Charge transfer with four strictly correlated electrons on 10 sites of a body-centred cubic lattice

A finite lattice model has four electrons, at most two per site. With coordinates in units of 1/√3, the sites are A (3,2,0), B (1,4,0), C (2,1,1), D (4,1,1), E (2,3,1), F (4,3,1), G (3,0,2), H (1,2,2), J (1,4,2), K (0,3,3). The Coulomb pair energy 60/r is rounded to w = 60, 52, 37, 31, 30, 24, 23, 21 at squared distances r² = 1, 4/3, 8/3, 11/3, 4, 19/3, 20/3, 8. A pair on one site has w = 90. For 0 ≤ x ≤ 0.9 the mean occupations are ρ = A 0.5, B 0.4, C 0.5, D 0.4, E x, F 0.3, G 0.9 − x, H 0.6, J 0.2, K 0.2. A plan is a mixture of configurations (lists of occupied sites) with these means, and V(x) is the least mean repulsion of any plan.

The pair energies are
   A  B  C  D  E  F  G  H  J  K
A 90 37 60 60 60 60 37 37 30 24
B    90 31 24 60 31 21 37 52 31
C       90 52 52 37 60 60 31 30
D          90 37 52 60 31 24 21
E             90 52 31 60 60 37
F                90 31 31 31 23
G                   90 37 23 24
H                      90 52 60
J                         90 60
K                            90

Lower bounds. For a potential u on the sites, let c be the least of repulsion minus summed u over the 615 configurations. Averaging over a plan gives V(x) ≥ c + Σ u_i ρ_i(x), a line of slope u_E − u_G. Each u below is optimal at the stated x, and a configuration that attains c is in brackets.
1. At x = 0, u = (52, 0, 73, 56, 40, 24, 48, 48, 10, 2) has c = 206 − 148 = 58 (ABGH) and Σuρ = 166.5 − 8x, so V ≥ 224.5 − 8x.
2. At x = 0.9, u = (65, 29, 59, 23, 91, 33, 0, 65, 37, 7) has c = 291 − 250 = 41 (ABEH) and Σuρ = 140.5 + 91x, so V ≥ 181.5 + 91x.
3. Lines 1 and 2 cross at x ≈ 0.43, where u = (66, 19, 65, 44, 75, 46, 24, 52, 27, 0) has c = 226 − 181 = 45 (ABDH) and Σuρ = 162.7 + 51x, so V ≥ 207.7 + 51x.
4. Lines 1 and 3 cross at x ≈ 0.28, where u = (72, 17, 87, 66, 73, 44, 52, 62, 27, 0) has c = 206 − 203 = 3 (ABGH) and Σuρ = 215.3 + 21x, so V ≥ 218.3 + 21x.
5. Lines 2 and 3 cross at x ≈ 0.66, where u = (57, 24, 53, 20, 80, 25, 0, 54, 32, 2) has c = 226 − 155 = 71 (ABDH) and Σuρ = 119.3 + 80x, so V ≥ 190.3 + 80x.
6. Lines 1 and 4 cross at x ≈ 0.21, where u = (65, 10, 80, 66, 59, 37, 52, 55, 20, 0) has c = 206 − 182 = 24 (ABGH) and Σuρ = 197.8 + 7x, so V ≥ 221.8 + 7x.
7. Lines 3 and 4 cross at x ≈ 0.35, where u = (64, 17, 79, 52, 73, 44, 38, 62, 27, 0) has c = 206 − 181 = 25 (ABGH) and Σuρ = 189.1 + 35x, so V ≥ 214.1 + 35x.
8. Lines 2 and 5 cross at x = 0.8, where u = (62, 26, 56, 23, 85, 30, 0, 59, 34, 4) has c = 226 − 170 = 56 (ABDH) and Σuρ = 130.6 + 85x, so V ≥ 186.6 + 85x.
9. Lines 1 and 6 cross at x = 0.18, where u = (52, 0, 71, 56, 41, 27, 46, 49, 10, 2) has c = 206 − 147 = 59 (ABGH) and Σuρ = 165.2 − 5x, so V ≥ 224.2 − 5x.
10. Lines 5 and 8 cross at x = 0.74, where u = (60, 24, 56, 23, 83, 28, 0, 57, 32, 2) has c = 226 − 164 = 62 (ABDH) and Σuρ = 126.2 + 83x, so V ≥ 188.2 + 83x.

Upper bounds. At both ends, and wherever the highest line changes, a plan attains it:
x = 0: 0.2 ABGH + 0.2 ADGH + 0.2 CFGK + 0.1 ACGJ + 0.1 BCDH + 0.1 BDGH + 0.1 CFGJ costs 0.2·206 + 0.2·262 + 0.2·205 + 0.1·241 + 0.1·235 + 0.1·210 + 0.1·213 = 224.5.
Lines 1 and 9, x = 0.3/3 = 0.1: 0.3 ABGH + 0.2 ADGH + 0.2 CFGJ + 0.1 BCDH + 0.1 CDEK + 0.1 CFGK costs 0.3·206 + 0.2·262 + 0.2·213 + 0.1·235 + 0.1·229 + 0.1·205 = 223.7.
Lines 9 and 6, x = 2.4/12 = 0.2: 0.3 ABGH + 0.2 CDEK + 0.2 CFGJ + 0.1 ADGH + 0.1 AFGH + 0.1 BCDH costs 0.3·206 + 0.2·229 + 0.2·213 + 0.1·262 + 0.1·233 + 0.1·235 = 223.2.
Lines 6 and 4, x = 3.5/14 = 0.25: 0.3 ABGH + 0.2 CDEK + 0.15 AFGH + 0.1 BCDH + 0.1 CFGJ + 0.05 ACGJ + 0.05 CDFJ + 0.05 DEGH costs 0.3·206 + 0.2·229 + 0.15·233 + 0.1·235 + 0.1·213 + 0.05·241 + 0.05·227 + 0.05·256 = 223.55.
Lines 4 and 7, x = 4.2/14 = 0.3: 0.3 ABGH + 0.2 AFGH + 0.2 CDEK + 0.1 BCDH + 0.1 CDEJ + 0.1 CFGJ costs 0.3·206 + 0.2·233 + 0.2·229 + 0.1·235 + 0.1·256 + 0.1·213 = 224.6.
Lines 7 and 3, x = 6.4/16 = 0.4: 0.3 ABGH + 0.2 AFGH + 0.2 CDEJ + 0.2 CDEK + 0.1 BCFH costs 0.3·206 + 0.2·233 + 0.2·256 + 0.2·229 + 0.1·227 = 228.1.
Lines 3 and 5, x = 17.4/29 = 0.6: 0.2 ABDH + 0.2 AEGH + 0.2 CDEJ + 0.2 CEFK + 0.1 ABGH + 0.1 BCFH costs 0.2·226 + 0.2·262 + 0.2·256 + 0.2·231 + 0.1·206 + 0.1·227 = 238.3.
Lines 5 and 10, x = 2.1/3 = 0.7: 0.2 ABDH + 0.2 AEGH + 0.2 CEFK + 0.1 ACEJ + 0.1 BCFH + 0.1 BDEH + 0.1 CDEJ costs 0.2·226 + 0.2·262 + 0.2·231 + 0.1·293 + 0.1·227 + 0.1·249 + 0.1·256 = 246.3.
Lines 10 and 8, x = 1.6/2 = 0.8: 0.2 ACEJ + 0.2 BDEH + 0.2 CEFK + 0.1 ABDH + 0.1 ADEH + 0.1 AEGH + 0.1 BCFH costs 0.2·293 + 0.2·249 + 0.2·231 + 0.1·226 + 0.1·285 + 0.1·262 + 0.1·227 = 254.6.
Lines 8 and 2, x = 5.1/6 = 0.85: 0.25 BDEH + 0.2 ACEJ + 0.15 ADEH + 0.15 CEFK + 0.1 BCFH + 0.05 ABFH + 0.05 ACEK + 0.05 AEGH costs 0.25·249 + 0.2·293 + 0.15·285 + 0.15·231 + 0.1·227 + 0.05·233 + 0.05·263 + 0.05·262 = 258.85.
x = 0.9: 0.2 ACEJ + 0.2 ADEH + 0.2 BDEH + 0.2 CEFK + 0.1 ABEH + 0.1 BCFH costs 0.2·293 + 0.2·285 + 0.2·249 + 0.2·231 + 0.1·291 + 0.1·227 = 263.4.
Mixing neighbouring plans attains it in between, so V is exact throughout. Its greatest sag below its end-to-end chord is 13.69, and relative to that the largest gap was 64% with 2 lines, 15% with 3, 12% with 4, 5.5% with 5 or 6, 2.2% with 7, 1.8% with 8 and 0.88% with 9.

At a kink two potentials are optimal, so their difference stops a combination of counts n from fluctuating:
x | slope | in every optimal plan
0.1 | −8 → −5 | 3n(F) + n(EH) − 2n(CG) = −1, and also n(EFH) = 1
0.2 | −5 → 7 | 8n(E) + 3n(A) − n(C) − 4n(GH) − 12n(K) = −5, and also n(CGHK) = 2
0.25 | 7 → 21 | n(E) − n(DGK) = −1
0.3 | 21 → 35 | 7n(DG) + 4n(AC) = 11
0.4 | 35 → 51 | 8n(CG) + 6n(H) + 5n(D) + n(JK) = 14, and also n(CG) = 1
0.6 | 51 → 80 | 29n(DG) + 26n(F) + 17n(C) + 14n(A) + 3n(HK) = 46, and also n(DFG) = 1
0.7 | 80 → 83 | n(BGJK) = 1
0.8 | 83 → 85 | n(CDG) = 1
0.85 | 85 → 91 | n(EH) − n(DG) = 1
For any bias b between 51 and 80, V(x) − bx is least at x = 0.6.